Raising a lower bound one Pauli string at a time: 10 electrons in 8 orbitals of methyl isocyanate with its C1–N bond stretched to 2.70 Å

Methyl isocyanate (C₂H₃NO, SMILES CN=C=O, with its heavy atoms numbered from the left), with its C1–N bond stretched from 1.41 to 2.70 Å. Its heavy atoms lie in the xy plane. Bond lengths in Å: N–C3 1.19; C3–O 1.16. We keep 10 electrons in 8 localized RHF/6-31G orbitals, and freeze the other 20. Filled in the mean field: 1 = σ(C3–O), 2 = sp(N), 3 = πz(C3–O), 4 = πz(N–C3), 5 = π(N–C3). Empty: 6 = σ*(C1–N), 7 = πz*(N–C3–O), 8 = σ*(C3–O).

We keep only the states in which each of the orbital pairs (1, 8), (4, 7) and (5, 6) holds one up and one down electron. Orbitals 2 and 3 stay full. Each electron is then a qubit, which is 0 in the first orbital of its pair and 1 in the second. Qubits 1, 2 and 3 are the pairs' up electrons, and 4, 5 and 6 their down electrons. Leaving out states can only raise the energy, so a lower bound for these qubits is not one for the whole active space. In Pauli strings, with rounded coefficients in millihartree and without its constant or any very small terms, H is defined as the average of this sum and its image under the exchange of qubits 1 ↔ 4, 2 ↔ 5 and 3 ↔ 6:
−88 X1 − 1644 Z1 − 97 X2 − 508 Z2 + 183 X3 − 385 Z3 − 7 X1X2 + 26 X1Z2 + 4 Y1Y2 − 13 Z1X2 − 12 Z1Z2 − 19 X1X3 + 28 X1Z3 + 176 X1X4 − 19 X1Z4 + 17 Z1Z4 − 37 X1X5 + 17 X1Z5 − 7 Z1X5 − 6 Z1Z5 − 20 X1X6 + 36 X1Z6 + 3 Z1X6 − 2 Z1Z6 − 35 X2X3 + 10 X2Z3 − 11 Z2X3 + 3 Z2Z3 + 129 X2X5 + 96 X2Z5 + 28 Z2Z5 − 43 X2X6 + 11 X2Z6 − 15 Z2X6 + 7 Z2Z6 + 73 X3X6 − 160 X3Z6 + 100 Z3Z6

E₀ is the lowest eigenvalue of this H. Its energy is linear in the moments, the expectation values of Pauli strings. As H is real, we can take the state to be real, so that strings with an odd number of Y's have moment zero. We also average the state over the exchange, so that a string and its image have the same moment. Minimizing ⟨H⟩ over all values of the moments that meet a chosen set of necessary conditions is a semidefinite program, and gives a lower bound (the moment or sum-of-squares hierarchy, or bootstrap).

The conditions that we impose are:
- Box bounds: every moment is within ±1.
- The square O†O has ⟨O†O⟩ ≥ 0 for every real combination O of the operators in a chosen basis, so that their moment matrix ⟨A†B⟩ is positive semidefinite. The basis can hold 1 and any string on one or two qubits, times i if it has an odd number of Y's. Products follow from X² = Y² = Z² = 1, XY = iZ, YZ = iX and ZX = iY. A moment enters the program when it first appears in H or in a condition, so a larger basis can bring new unknowns. So we test a candidate on the known part of its matrix, leaving out the operators whose products with it are new moments.

This H is small enough to diagonalize, so we do that first. To make a trial state, we take the main kets of the exact lowest state, and optimize and round their amplitudes. This trial state, which we don't normalize, gives an upper bound. Its kets give the qubits in order, with Z = 1 on 0 and Z = −1 on 1.
ψ = 500|000000⟩ − 62|010010⟩ − 62|001001⟩ + 37|001000⟩ + 37|000001⟩ − 26|100100⟩ + 11|001010⟩ + 11|010001⟩ − 8|010000⟩ − 8|000010⟩ + 8|011011⟩ + 6|011000⟩ + 6|000011⟩ + 4|010100⟩ + 4|100010⟩ + 3|001100⟩ + 3|110110⟩ + 3|100001⟩ + 3|101101⟩ + 2|101000⟩ − 2|101100⟩ − 2|011010⟩ + 2|000101⟩ − 2|100101⟩ − 2|010011⟩
Its energy is U ≈ −2438.302, and its correlation energy, counted from its first ket, is 36. By the gap we mean U minus the lower bound, and by a gain or loss a rise or fall of the lower bound. We also use E₀ to judge our progress and decide when to stop.

We start with these operators in the basis:
Basis: 1, X1, iY1, Z1, X2, iY2, Z2, X3, iY3, Z3, X4, iY4, Z4, X5, iY5, Z5, X6, iY6, Z6
The bound is then −2475.3.

At each step we look for single operators or small groups that would rule out the current minimizer, and shortlist them, mainly by cheap estimates that use ψ. We try each candidate by solving again, and keep the one that raises the bound most per operator. Those that we show or work through are picked afterwards: the winner, and a sample that favours large gains and violations. Choices are made before rounding, and ties or very near ties are broken arbitrarily. Gains, losses and computed bounds follow from the rounded gaps, so a very small gain or loss shows as zero. Moments, matrix entries, weights and other diagnostics are each rounded from unrounded values, so they can disagree in the last digits, or show as zero when small. Numbers are computed in floating point unless they are called proved. Proved bounds are rounded outwards, and the windows between them come from the printed numbers, as do percentages. By the minimizer we mean the optimal moments, taken near their analytic centre if they aren't unique.

The dual solution is a certificate: it writes ⟨H⟩ as the bound plus nonnegative terms, such as weighted squares. A term's slack is its value in ψ, so the slacks add up to the gap and show where the bound, or ψ, falls short. In a tight certificate, an operator's square can therefore have a large weight only if the operator nearly annihilates ψ. A certificate's split into squares isn't unique, so squares that we quote in different places can come from different splits.

Step 1. The gap is 37.0. We try 29 candidates, and show 12.
Terms with most slack, taking at most one from each block: the square of Z3 + Z6 − 0.84 X3 − 1.51 + … with weight 49 has 29.
(a) The minimizer has ⟨Z3Z6⟩ = 0.11 (0.98 in ψ), ⟨X3X6⟩ = −0.67 (−0.23 in ψ; coefficient 73 in ⟨H⟩, counting every term with this moment), ⟨Y3Y6⟩ = 0.67 (0.25 in ψ; coefficient 0 in ⟨H⟩) and ⟨Z3⟩ = 0.75. For O = X3 + 0.9 iY3 − 0.9 iY6 − 0.9 X3Z6,
⟨O†O⟩ = 3.43 − 3.6⟨Z3⟩ − 1.62⟨Y3Y6⟩ + 1.62⟨Z3Z6⟩ + 1.62⟨X3X6⟩ = 3.43 − 2.70 − 1.09 + 0.18 − 1.09 = −1.27, against 0.78 in ψ.
Adding X3Z6 would bring in 8 new moments. It gains 31.1.
(b) The minimizer has ⟨Z2Z3⟩ = 0.91. For O = Z6 − 0.8 Z5 + 0.6 iY3X6,
⟨O†O⟩ = 2 − 1.6⟨Z2Z3⟩ − 1.2⟨Y3Y6⟩ = 2.00 − 1.46 − 0.80 = −0.26, against 0.21 in ψ.
Adding iY3X6 would bring in 4 new moments. It gains 10.7.
Gains from other candidates: X2X5 → 4.1; Z3Z5 → 0.6; X3X6 → 16.0; iX3Y6 → 10.7; iY3X6, Y3Y6 and Z3Z6 → 28.0; Y3Y6 → 11.0; iY3Z6, iZ3Y6 and iZ5Y6 → 9.4; Z3X6 → 31.1; iZ3Y6 → 9.1; Z3Z6 → 14.3.
We keep X3Z6. To see why X3Z6 and X3 go together, note that X3Z6|000000⟩ = X3|000000⟩. So this ket of ψ is annihilated by X3Z6 − X3. Its square averages to 0.084 in ψ, against 1.0 for X3Z6 alone. The new certificate has X3Z6 in the square of X3 − 0.54 X3Z6 + 0.52 iY3 + 0.42 + …, with weight 149, and its cross terms with X3Z6 supply −67 of the coefficient −160 of ⟨X3Z6⟩ in ⟨H⟩.

Step 2. The gap is 5.87. We try 30 candidates, and show 12.
(a) The minimizer has ⟨Y2Y5⟩ = 0.304 (0.24 in ψ; coefficient 0 in ⟨H⟩) and ⟨Z1Z2⟩ = 0.970 (0.963 in ψ). For O = Z1 − Z2 − 0.3 iX2Y5,
⟨O†O⟩ = 2.09 − 2⟨Z1Z2⟩ − 0.6⟨Y2Y5⟩ = 2.090 − 1.940 − 0.182 = −0.032, against 0.018 in ψ.
Adding iX2Y5 would bring in 4 new moments. It gains 4.21.
(b) The minimizer has ⟨Z2Z5⟩ = 0.81 (1.00 in ψ), ⟨Z2⟩ = 0.951 and ⟨X2X5⟩ = −0.30. For O = Z2 + Z5 + 0.6 iY2X5 − 1.8,
⟨O†O⟩ = 5.6 + 2⟨Z2Z5⟩ + 1.2⟨X2X5⟩ − 7.2⟨Z2⟩ − 1.2⟨Y2Y5⟩ = 5.60 + 1.62 − 0.36 − 6.85 − 0.36 = −0.35, against 0.040 in ψ.
Adding iY2X5 would bring in 4 new moments. It gains 4.22.
Gains from other candidates: iX1Y4 → 0.45; X1Z4 → 0.44; Y1Y4 → 0.43; X2X5 → 3.06; Y2Y5 → 3.16; iY2Z5 → 3.18; Z2X5 and iZ2Y5 → 3.30; Z2Z6 → 0.39; Z3Z5 → 0.36; iY3Z6 → 1.07.
We keep iY2X5.

Step 3. The gap is 1.654. We try 30 candidates, and show 8.
The minimizer has ⟨Z3Z6⟩ = 0.733 (0.98 in ψ) and ⟨Z3⟩ = 0.897. For O = X3 + iY3 − X3Z6 − iY3Z6,
⟨O†O⟩ = 4 − 8⟨Z3⟩ + 4⟨Z3Z6⟩ = 4.00 − 7.18 + 2.93 = −0.25, against 0.24 in ψ.
Adding iY3Z6 would bring in 5 new moments. It gains 0.865.
Gains from other candidates: Z1X3 → 0.043; Y1Y4 → 0.446; iY1Z4 → 0.465; iZ1Y4 → 0.465; X3X6 → 0.511; iY3X6 → 0.571; Z3Z6 → 0.564.
We keep iY3Z6. Note that iY3Z6|000000⟩ = −X3Z6|000000⟩. So this ket of ψ is annihilated by iY3Z6 + X3Z6. Its square averages to 0.084 in ψ, against 1.0 for iY3Z6 alone. The new certificate has iY3Z6 in the square of X3Z6 + 0.92 iY6 + 0.82 iY3Z6 − 0.43 Z3 + …, with weight 67, and its cross terms with iY3Z6 supply −48 of the coefficient −160 of ⟨X3Z6⟩ in ⟨H⟩.

Step 4. The gap is 0.789. We try 29 candidates, and show 10.
Terms with most slack: the square of Z4 + 0.96 Z1 − 0.95 X1 − 1.27 + … with weight 9.2 has 0.40.
The minimizer has ⟨Z1Z4⟩ = 0.975 (1.000 in ψ), ⟨Z1⟩ = 0.9936, ⟨X1X4⟩ = −0.11 and ⟨Y1Y4⟩ = 0.11. For O = iY1 + 0.5 X1 − 0.5 iY1Z4 + 0.1 X4,
⟨O†O⟩ = 1.51 − 2⟨Z1⟩ + 0.5⟨Z1Z4⟩ + 0.1⟨X1X4⟩ − 0.1⟨Y1Y4⟩ = 1.5100 − 1.9872 + 0.4875 − 0.0110 − 0.0110 = −0.0117, against 0.0003 in ψ.
Adding iY1Z4 would bring in 6 new moments. It gains 0.407.
Gains from other candidates: iX1Y4 → 0.399; X1Z4 → 0.402; iY1X4 → 0.399; Y1Y4 → 0.392; Z1X4 and iZ1Y4 → 0.407; iZ1Y4 → 0.407; Z1Z4 → 0.210; Z2Z5 → 0.046; iY3X5 → 0.076.
We keep iY1Z4.

In tables, O combines the new operators, and perhaps some already in the basis, so that its square has a negative average at the minimizer.

Step 5. The gap is 0.382. We try 30 candidates, and show 6.
Terms with most slack: the square of X4 + 0.98 iY4 + 0.14 X3Z6 + 0.12 iY6 + … with weight 605 has 0.15.
add | O | ⟨O†O⟩ | in ψ | gain
iZ1Y5, iZ2Y5 | iY5 + 0.73 X5 − 0.66 iZ2Y5 + 0.35 iZ1Y5 + 0.34 X2 − 0.05 X3Z6 | −0.0010 | 0.0042 | 0.068
X2Z5 | X2 + 0.81 iY2 − 0.51 iY5 − 0.29 X2Z5 − 0.25 X5 + 0.03 iY6 | −0.00015 | 0.0012 | 0.035
Z2X5 | X5 + 0.81 iY5 − 0.6 iY2 − 0.344 X2 − 0.31 Z2X5 + 0.03 iY3Z6 | −0.00026 | 0.0012 | 0.027
iX2Y6 | Z2 + 0.55 Z5 − 0.44 Z1 + 0.38 iY2X5 − 0.07 iX2Y6 − 1.06 | −0.0020 | 0.0057 | 0.068
Z2Z6 | Z2 + Z6 − Z2Z6 − 1 | −0.013 | 0.012 | 0.005
iY3X5 | Z5 − 0.4 Z4 + 0.35 Z2 + 0.33 iY2X5 − 0.05 iY3X5 − 0.91 | −0.0014 | 0.0042 | 0.066
We keep iX2Y6.

Step 6. The gap is 0.314. We try 29 candidates, and show 3.
add | O | ⟨O†O⟩ | in ψ | gain
Z1Z6 | X3 − X3Z6 + 0.68 Z1 − 0.67 Z1Z6 − 0.15 iY6 | −0.0016 | 0.0050 | 0.001
X3X6 | (no short one found with round coefficients and a sizeable violation) | – | – | 0.050
X3X6, Y3Y6 | X5 + iY5 + 0.6 X3X6 + 0.6 Y3Y6 + 0.25 X2 + 0.2 iY3 | −0.014 | 0.018 | 0.060
We keep X3X6.

Step 7. The gap is 0.264. We try 29 candidates, and show 8.
Terms with most slack: the square of X4 + 0.98 iY4 + 0.11 X1 + 0.1 iY1 + … with weight 811 has 0.14.
The minimizer has ⟨Z1X3X6⟩ = −0.199 (−0.229 in ψ; coefficient 0 in ⟨H⟩), ⟨Z3⟩ = 0.957, ⟨Z1Z3⟩ = 0.955 and ⟨Y3Y6⟩ = 0.255. For O = Z3 + iX3Y6 − 0.8 Z1 + 0.8 X3X6,
⟨O†O⟩ = 3.28 − 2⟨Y3Y6⟩ − 1.6⟨Z1Z3⟩ − 1.6⟨Z3⟩ − 1.28⟨Z1X3X6⟩ = 3.280 − 0.510 − 1.528 − 1.531 + 0.255 = −0.034, against 0.0090 in ψ.
Adding iX3Y6 would bring in 6 new moments. It gains 0.019.
Gains from other candidates: Z1X2 → 0.010; iZ1Y2 → 0.019; iX2Y3 → 0.015; iY2Z3 → 0.008; iY3X6 → 0.018; iX5Y6 → 0.017; iX5Y6 and Y5Y6 → 0.022.
We keep iX3Y6. Note that iX3Y6|000000⟩ = −X3X6|000000⟩. So this ket of ψ is annihilated by iX3Y6 + X3X6. Its square averages to 0.084 in ψ, against 1.0 for iX3Y6 alone. The new certificate has iX3Y6 in the square of X6 + 0.79 iY6 + 0.74 iY3 + 0.41 X3X6 + 0.33 iX3Y6 + …, with weight 45.

With 7 operators added, the bound is −2438.547 and the gap is 0.245. We stop here, because little is left to gain in this way.

Putting every allowed operator into the basis would leave a gap of 0.143.

A cheaper search takes the candidate with the highest score per operator at each step, without trying the others. Let −v be the lowest eigenvalue that the candidate's block would have at the minimizer, and s the average in ψ of that eigenvector's square. From the same start, each score picks up to 7 operators, and stops sooner if it finds no candidate that fits. These are its picks, and the gap after each:
By the violation v: iX3Y6 → 26.27; Z3X6 → 5.26; iX2Y5 → 1.083; iZ3Y6 → 0.781; Z1Z4 → 0.569; iX1Y4 → 0.374; Y1Y4 → 0.366.
By the relative violation v/(v + s): Z1Z6 → 36.9; Z2Z6 → 36.4; X1Z4 → 35.8; Y2Y5 → 32.5; iY2Z4 → 32.1; Z3Z6 → 18.28; iZ3Y6 → 3.25.
By their product v²/(v + s): iX3Y6 → 26.27; X3Z6 → 5.41; iY2X5 → 1.218; iY3Z6 → 0.775; X1Z4 and iY1Z4 → 0.368; iX3Y5 → 0.292.
The search above left 0.245 after 7 operators.

The sum-of-squares certificate for the conditions that we chose, rounded to rational numbers and verified in exact arithmetic, proves E₀ ≥ −2438.548. These are some of its main squares:
weight | operator | slack
826 | X4 + 0.98 iY4 + 0.11 X1 + 0.1 iY1 + … | 0.138
153 | X5 + 0.94 iY5 + 0.36 X2 − 0.36 + … | 0.043
70 | X6 + 0.79 iY6 + 0.69 iY3 + 0.66 X3 + … | 0.018
50 | iY2 + 0.96 X2 + 0.43 Z2 − 0.62 + … | 0.024
13 | X3Z6 + 0.95 iY3Z6 − 0.47 X3 − 0.44 iY3 + … | 0.003
8.4 | Z2 + 0.79 iY3 + 0.63 X3 − 0.77 + … | 0.017
Note that X4|000000⟩ = −iY4|000000⟩. So this ket of ψ is annihilated by X4 + iY4. Its square averages to 0.011 in ψ, against 1.0 for X4 alone.

With the trial state, we have proved −2438.548 ≤ E₀ ≤ −2438.302, a window of 0.246, or 0.68% of ψ's correlation energy. Our earlier diagonalization gave E₀ ≈ −2438.445, so the lower bound is off by 0.103 and the upper by 0.143.